The order of the low levels of two electrons on charges 1, 1/2, 1/2 and 1/2 (square, R = 3 bohr)

Two electrons move in the continuum around fixed point charges: X(1), X(2), X(3) and X(4) go round a square of side R, where R = 3. In atomic units Ĥ = h₁ + h₂ + 1/r₁₂, with h = −∇²/2 − 1/r_X(1) − (1/2)/r_X(2) − (1/2)/r_X(3) − (1/2)/r_X(4). Energies omit the Coulomb energy among the centres, 2·(1/4)/3 + 2·(1/2)/3 + (1/4)/4.243 + (1/2)/4.243 ≈ 0.677. The point group is C2v, with X(1) at (0, 0, 1.70), X(2) at (0, 2.12, −0.42), X(3) at (0, 0, −2.55) and X(4) at (0, −2.12, −0.42). Levels are numbered 1¹A₁, 2¹A₁, … in each sector. How much of their order can be proved?

Bounds are rounded outwards (lower ones down, upper ones up). Gaps come from the printed numbers.

The states of h below −0.148 are counted by the eigenvalues above 1 of its Birman–Schwinger kernel. Expanding that in 1540 Sturmians, with a bound on the rest, shows that eigenvalue number 30 is at most 0.962, so there are only 29: 12×a₁ + 7×b₂ + 7×b₁ + 3×a₂. Gaussian orbitals |i⟩ approximate those, and 5×a₁ + 3×b₂ + 2×b₁ + a₂ more allow for correlation. Bounds on their residuals prove h ≥ Σ eᵢ|i⟩⟨i| − 0.148(1 − P), where P projects on all 40. These are the main ones used below, with their radius about the centre of charge, their mean inverse distance from each kind of centre (which shows where they sit) and their e:

orbital | √⟨r²⟩ | ⟨1/r_X(1)⟩ | ⟨1/r_X(2)⟩ | ⟨1/r_X(3)⟩ | e
1a₁ | 2.15 | 0.92 | 0.38 | 0.28 | −0.9769
2a₁ | 2.83 | 0.45 | 0.39 | 0.53 | −0.6894
1b₂ | 3.08 | 0.34 | 0.48 | 0.30 | −0.6077
1b₁ | 3.55 | 0.33 | 0.29 | 0.26 | −0.4867
3a₁ | 3.9 | 0.32 | 0.34 | 0.43 | −0.4239
4a₁ | 4.9 | 0.31 | 0.24 | 0.22 | −0.4014

Without repulsion a configuration has its bare energy, the sum of its e. A state with an electron outside P is only known to lie above −0.9769 − 0.148 = −1.1249, a ceiling on every bound from these orbitals. Bazley's projection restores part of the repulsion: by Cauchy–Schwarz, 1/r₁₂ is at least the operator that is (Q r₁₂ Q)⁻¹ on a set Q of configurations and 0 elsewhere, so that replacement lowers every level. Here Q holds all 1600 products, and the true Ĥ in the same space gives upper bounds (27 s). Each gap is relative to the level's distance below the one-electron ion at −0.977.

level | leading configuration (uncertified) | its bare energy | lower | upper | gap
1¹A₁ | (1a₁)² 74% | −0.9769 − 0.9769 = −1.9538 | −1.514 | −1.502 | 2.3%
1³A₁ | 1a₁ 2a₁ 95% | −0.9769 − 0.6894 = −1.6663 | −1.398 | −1.394 | 0.96%
1³B₂ | 1a₁ 1b₂ 94% | −0.9769 − 0.6077 = −1.5846 | −1.309 | −1.305 | 1.2%
2¹A₁ | 1a₁ 2a₁ 55% | −0.9769 − 0.6894 = −1.6663 | −1.296 | −1.282 | 4.6%
1¹B₂ | 1a₁ 1b₂ 83% | −0.9769 − 0.6077 = −1.5846 | −1.266 | −1.260 | 2.1%
1³B₁ | 1a₁ 1b₁ 86% | −0.9769 − 0.4867 = −1.4636 | −1.207 | −1.204 | 1.3%
1¹B₁ | 1a₁ 1b₁ 71% | −0.9769 − 0.4867 = −1.4636 | −1.186 | −1.182 | 2.0%
2³A₁ | 1a₁ 3a₁ 42% | −0.9769 − 0.4239 = −1.4008 | −1.168 | −1.165 | 1.6%
3³A₁ | 1a₁ 3a₁ 41% | −0.9769 − 0.4239 = −1.4008 | −1.163 | −1.159 | 2.2%
3¹A₁ | 1a₁ 4a₁ 32% | −0.9769 − 0.4014 = −1.3783 | −1.156 | −1.151 | 2.9%
4¹A₁ | 1a₁ 3a₁ 29% | −0.9769 − 0.4239 = −1.4008 | −1.144 | −1.136 | 5.0%

The same calculation puts every other level at −1.125 or above, so exactly 6·1 + 5·3 = 21 states lie lower, counting each level's spin and spatial degeneracy. The proved order is 1¹A₁ < 1³A₁ < 1³B₂ < 2¹A₁ < 1¹B₂ < 1³B₁ < 1¹B₁ < 2³A₁ < 3³A₁ < 3¹A₁ < 4¹A₁. Repulsion puts 1³B₂ below 2¹A₁, although 1a₁ 1b₂ starts 0.0817 above 1a₁ 2a₁.

Separate Temple–Lehmann bounds with correlated Gaussians narrow 1¹A₁ to [−1.5044811, −1.5044636], 1³A₁ to [−1.3949238, −1.3949047], 1³B₂ to [−1.3062069, −1.3061784] and 2¹A₁ to [−1.28475, −1.28454].

Where one configuration makes up at least half of both a triplet and a singlet of the same symmetry, the best of these enclosures test Hund's rule. The means are those of the pure configuration in each spin:

configuration | levels | ⟨r₁₂⟩ | ⟨1/r₁₂⟩ | singlet − triplet | lower level
1a₁ 2a₁ | 1³A₁, 2¹A₁ | 3.90, 3.17 | 0.291, 0.446 | [0.1101547, 0.1103838] | triplet
1a₁ 1b₂ | 1³B₂, 1¹B₂ | 3.81, 3.24 | 0.301, 0.393 | [0.0401784, 0.0462069] | triplet
1a₁ 1b₁ | 1³B₁, 1¹B₁ | 3.99, 3.57 | 0.293, 0.360 | [0.018, 0.025] | triplet